Two-electron density-matrix bounds for triplet CoCH, (12e, 9o)

The model geometry, chosen for the triplet, is Cs, with these bond lengths in Å: Co–C 1.64; C–H 1.12. Angle: H–C–Co 143°. H is the Coulomb Hamiltonian of 12 electrons in the 9 natural orbitals of a ³A″ CASSCF/def2-SVP solution, with 11 inner orbitals (9 a′, 2 a″) kept full. This finite model is defined by its integrals in double precision, and its lower bounds say nothing about the continuum.

Orbitals (Cs labels; main atomic weights):
1 (a′): Co 3d
2 (a′): σ(Co–C); C 2s 40%, C 2p 39%
3 (a′): on Co; Co 3d 75%, Co 4s 22%
4 (a′): π(Co–C); Co 3d 62%, C 2p 36%
5 (a″): π(Co–C); Co 3d 65%, C 2p 34%
6 (a′): π*(Co–C); Co 3d 32%, Co 4s 32%, C 2p 25%
7 (a″): Co 3d
8 (a″): π*(Co–C); C 2p 63%, Co 3d 34%
9 (a′): σ*(Co–C); C 2p 39%, Co 4s 31%

The determinant Φ with occupations |222221100⟩ and unpaired spins up lies at −1419.2504 hartree. E is H's lowest triplet eigenvalue, in millihartree (mEh) from there, and −E will be called the correlation energy. How closely does each positivity condition bound E, and what does it forbid?

Energy bounds are rounded outwards (lower ones down, upper ones up). The gaps and percentages that follow come from the printed numbers, and are rounded down where marked ≥.

⟨H⟩ is linear in the one- and two-electron density matrices (the moments), so its minimum under conditions that every state obeys is a lower bound, here certified in interval arithmetic. The minimizing moments are called the optimum. With annihilators a, occupations n = a†a and their total N, ⟨B†B⟩ ≥ 0 for any linear combination B of monomials aa (D), a†a† (Q) or a†a (G). For aaa (T1) or a†aa (T2), the three-electron terms cancel in ⟨B†B + BB†⟩ ≥ 0. T2′ is ⟨B†B + CC†⟩ ≥ 0, where C is of type a†aa and B adds single annihilators to it. The moments are averaged over the triplet (Ψ's below, too), and obey the sum rules ⟨S²⟩ = 2 and ⟨X(N − 12)⟩ = 0 for X = 1 or a†a. So the 12 electrons form 20 singlet and 46 triplet pairs, and the 6 holes 5 and 10. The 918 distinct moments fill blocks of these sizes.
operators | A′ | A″
D, Q, spin 0 | 27 | 18
D, Q, spin 1 | 18 | 18
G, spin 0 | 45 | 36
G, spin 1 | 45 | 36
T1, spin 1/2 | 124 | 116
T1, spin 3/2 | 38 | 46
T2, spin 1/2 | 378 | 351
T2, spin 3/2 | 162 | 162

H couples Φ by V = 224 mEh to a function with occupations |222201120⟩ that lies Δ = 414 above it, so those two alone reach about Δ/2 − √(V² + Δ²/4) = −98. Full CI (1,710 ³A″ functions) gives a state Ψ with the leading weights |222221100⟩ 0.684, |222201120⟩ 0.059, |222211110⟩ 0.039, |222111111⟩ 0.032, |222021102⟩ 0.020, |222121101⟩ 0.017 and occupations 1.990, 1.982, 1.916, 1.784, 1.704, 1.071, 1.011, 0.308, 0.234. Another triplet lies only about 6.7 mEh higher, so an optimum may resemble a mixture of states more than Ψ. Ψ proves E ≤ −244.17 and is numerically exact, so a lower bound's gap to that is its own slack. Among cheaper upper bounds, CISD (215 functions) gives −203, CISDT (802 functions) gives −215 and CISDTQ (1,440 functions) gives −241.0, with excitations counted by orbital occupations.

In the ladder, Pauli caps each spin orbital at one electron. An eigenvalue is the least value of a condition's mean square over B with coefficients of norm 1, and the last column has those below −10⁻⁵ of the next two conditions, at each optimum.
conditions | E ≥ | gap | gap over −E | seconds | eigenvalues
D | −11016 | 10771.83 | 4412% | 0.2 | Q −4.7, G −28
D+Pauli | −10541 | 10296.83 | 4217% | 0.3 | Q −1.0, G −10
DQ | −1977 | 1732.83 | 710% | 0.4 | G −2.0, T1 −0.50
DG | −389.0 | 144.83 | 59% | 0.4 | Q −0.29, T1 −0.22
DQG | −298.5 | 54.33 | 22% | 0.5 | T1 −0.046, T2 −0.074
DQG+T1 | −291.7 | 47.53 | 19% | 1.1 | T2 −0.049, T2′ −0.068
DQG+T2 | −270.7 | 26.53 | 11% | 8.9 | T1 −0.013, T2′ −0.028
DQG+T1+T2 | −270.4 | 26.23 | 11% | 9.0 | T2′ −0.028
DQG+T1+T2′ | −258.16 | 13.99 | 5.7% | 10 | –

D alone lets orbital 2 [σ(Co–C)] hold 3.34 electrons, and Pauli closes 4.4% of the D gap.

The D+Pauli optimum violates Q, for example on orbital 7 [Co 3d]. For B = a†₇↑a†₇↓, B†B = (1−n₇↑)(1−n₇↓) = 1 − n₇↑ − n₇↓ + n₇↑n₇↓ has the mean 0.001 in Ψ, but −1.000 in that optimum. In all, Q closes 83% of the D+Pauli gap. Imposing this inequality alone gives E ≥ −10496, or 0.5% of the gain from Q.

The DQ optimum violates G, for example on orbitals 2 [σ(Co–C)], 7 [Co 3d] and 9 [σ*(Co–C)]. Take B₁ = a†₇↑a₂↓ and B₂ = a†₇↑a₉↓.
rounded mean of | Ψ | DQ
B₁†B₁ = n₂↓(1−n₇↑) = n₂↓ − n₂↓n₇↑ | 0.491 | −0.079
B₂†B₂ = (1−n₇↑)n₉↓ = n₉↓ − n₇↑n₉↓ | 0.056 | −0.164
B₁†B₂ = (1 − n₇↑)a†₂↓a₉↓ | −0.005 | −0.581
The last column's −0.164 for B₂ is already impossible, and the cross term makes it worse. For B = B₁ + B₂, ⟨B†B⟩ = −0.079 − 0.164 − 2×0.581 = −1.405, against 0.537 in Ψ. In all, G closes 97% of the DQ gap. Imposing this 2×2 block alone gives E ≥ −1972, or 0.3% of the gain from G. All of G on these 3 orbitals gives E ≥ −1964, or 0.8% of that gain.

Q closes 62% of the DG gap. Its eigenvalue −0.29 at that optimum belongs to B = 0.48 a†₃↑a†₃↓ + 0.46 a†₁↑a†₁↓ + 0.41 a†₇↑a†₇↓ + 0.33 a†₂↑a†₂↓ + 0.26 a†₆↑a†₆↓ + …

The DQG optimum violates T1, for example on orbitals 5 [π(Co–C)] and 8 [π*(Co–C)]. For B = a₈↓a₈↑a₅↑ (braces are anticommutators), {B†, B} = n₅↑n₈↑n₈↓ + (1−n₅↑)(1−n₈↑)(1−n₈↓) = 1 − n₅↑ − n₈↑ − n₈↓ + n₅↑n₈↑ + n₅↑n₈↓ + n₈↑n₈↓ has the mean 0.005 in Ψ, but −0.019 in that optimum. In all, T1 closes 13% of the DQG gap. Imposing this inequality alone gains next to nothing. All of T1 on these 2 orbitals gains next to nothing.

The DQG optimum violates T2, for example on orbitals 4 [π(Co–C)], 6 [π*(Co–C)] and 9 [σ*(Co–C)]. Take B₁ = a†₄↓a₉↑a₆↑ and B₂ = a†₉↓a₉↑a₄↑.
rounded mean of | Ψ | DQG
{B₁†, B₁} = (1−n₄↓)n₆↑n₉↑ + n₄↓(1−n₆↑)(1−n₉↑) = n₄↓ − n₄↓n₆↑ − n₄↓n₉↑ + n₆↑n₉↑ | 0.450 | 0.459
{B₂†, B₂} = n₄↑n₉↑(1−n₉↓) + (1−n₄↑)(1−n₉↑)n₉↓ | 0.051 | 0.000
{B₁†, B₂} = −[n₉↑ + (1−n₉↑)]a†₆↑a†₉↓a₄↓a₄↑ = −a†₆↑a†₉↓a₄↓a₄↑ | 0.074 | 0.085
In the last column B₂ has a mean square of about zero, which by Cauchy–Schwarz leaves no room for such a cross term. For B = B₁ − 4B₂, ⟨B†B + BB†⟩ = 0.459 + 16×0.000 − 8×0.085 = −0.221, against 0.674 in Ψ. In all, T2 closes 51% of the DQG gap. Imposing this 2×2 block alone gives E ≥ −298.2, or 1.1% of the gain from T2. All of T2 on these 3 orbitals gives E ≥ −297.9, or 2.2% of that gain.

The DQG+T1 optimum violates T2, for example on orbitals 4, 5 [π(Co–C)] and 6, 8 [π*(Co–C)]. Take B₁ = a†₆↓a₈↑a₅↑ and B₂ = a†₄↓a₈↑a₅↑.
rounded mean of | Ψ | DQG+T1
{B₁†, B₁} = n₅↑(1−n₆↓)n₈↑ + (1−n₅↑)n₆↓(1−n₈↑) = n₆↓ − n₅↑n₆↓ + n₅↑n₈↑ − n₆↓n₈↑ | 0.031 | 0.035
{B₂†, B₂} = (1−n₄↓)n₅↑n₈↑ + n₄↓(1−n₅↑)(1−n₈↑) | 0.021 | 0.001
{B₁†, B₂} = −[n₅↑n₈↑ − (1−n₅↑)(1−n₈↑)]a†₄↓a₆↓ = (1 − n₅↑ − n₈↑)a†₄↓a₆↓ | −0.003 | −0.016
In the last column the cross term's size exceeds the Cauchy–Schwarz limit √(0.035×0.001) = 0.006. For B = B₁ + 2B₂, ⟨B†B + BB†⟩ = 0.035 + 4×0.001 − 4×0.016 = −0.025, against 0.103 in Ψ. In all, T2 closes 45% of the DQG+T1 gap. Imposing this 2×2 block alone gains next to nothing. All of T2 on these 4 orbitals gains next to nothing.

T2′ closes 47% of the DQG+T1+T2 gap. Its eigenvalue −0.028 at that optimum belongs to B = 0.69 a₉↑ + 0.29 a₄↑ − 0.14 a†₇↓a₇↑a₄↓ + 0.12 a†₅↓a₉↓a₅↑ + 0.11 a†₁↓a₄↓a₁↑ + …

The optima's moments, here and above, are uncertified. In this selection, n with no arrow counts both spins, and S is an orbital's spin.
rounded mean of | Ψ | DQG+T1+T2′ | DQG+T1 | DQG | DQ
n₁ | 1.990 | 1.888 | 1.723 | 1.756 | 1.948
n₂ | 1.982 | 1.971 | 1.956 | 1.960 | 1.433
n₃ | 1.916 | 1.859 | 1.814 | 1.812 | 1.951
n₄ | 1.784 | 1.762 | 1.772 | 1.764 | 1.046
n₅ | 1.704 | 1.694 | 1.717 | 1.724 | 1.022
n₆ | 1.071 | 1.039 | 1.063 | 1.046 | 1.487
n₇ | 1.011 | 1.165 | 1.288 | 1.263 | 1.021
n₈ | 0.308 | 0.367 | 0.411 | 0.434 | 0.989
n₉ | 0.234 | 0.254 | 0.255 | 0.242 | 1.103
a†₈↑a†₈↓a₅↓a₅↑ | −0.249 | −0.234 | −0.251 | −0.242 | −0.033
a†₉↑a†₉↓a₄↓a₄↑ | −0.150 | −0.149 | −0.168 | −0.174 | −0.029
a†₉↑a†₉↓a₃↓a₃↑ | −0.052 | −0.058 | −0.077 | −0.088 | −0.003
S₆·S₇ | 0.185 | 0.133 | 0.156 | 0.163 | 0.016
S₇·S₈ | −0.028 | −0.031 | −0.002 | 0.005 | 0.001

So −258.16 ≤ E ≤ −244.17. CISD provably holds at least 203/298.5 ≥ 68.0% of the correlation energy by DQG, and 203/258.16 ≥ 78.6% by DQG+T1+T2′.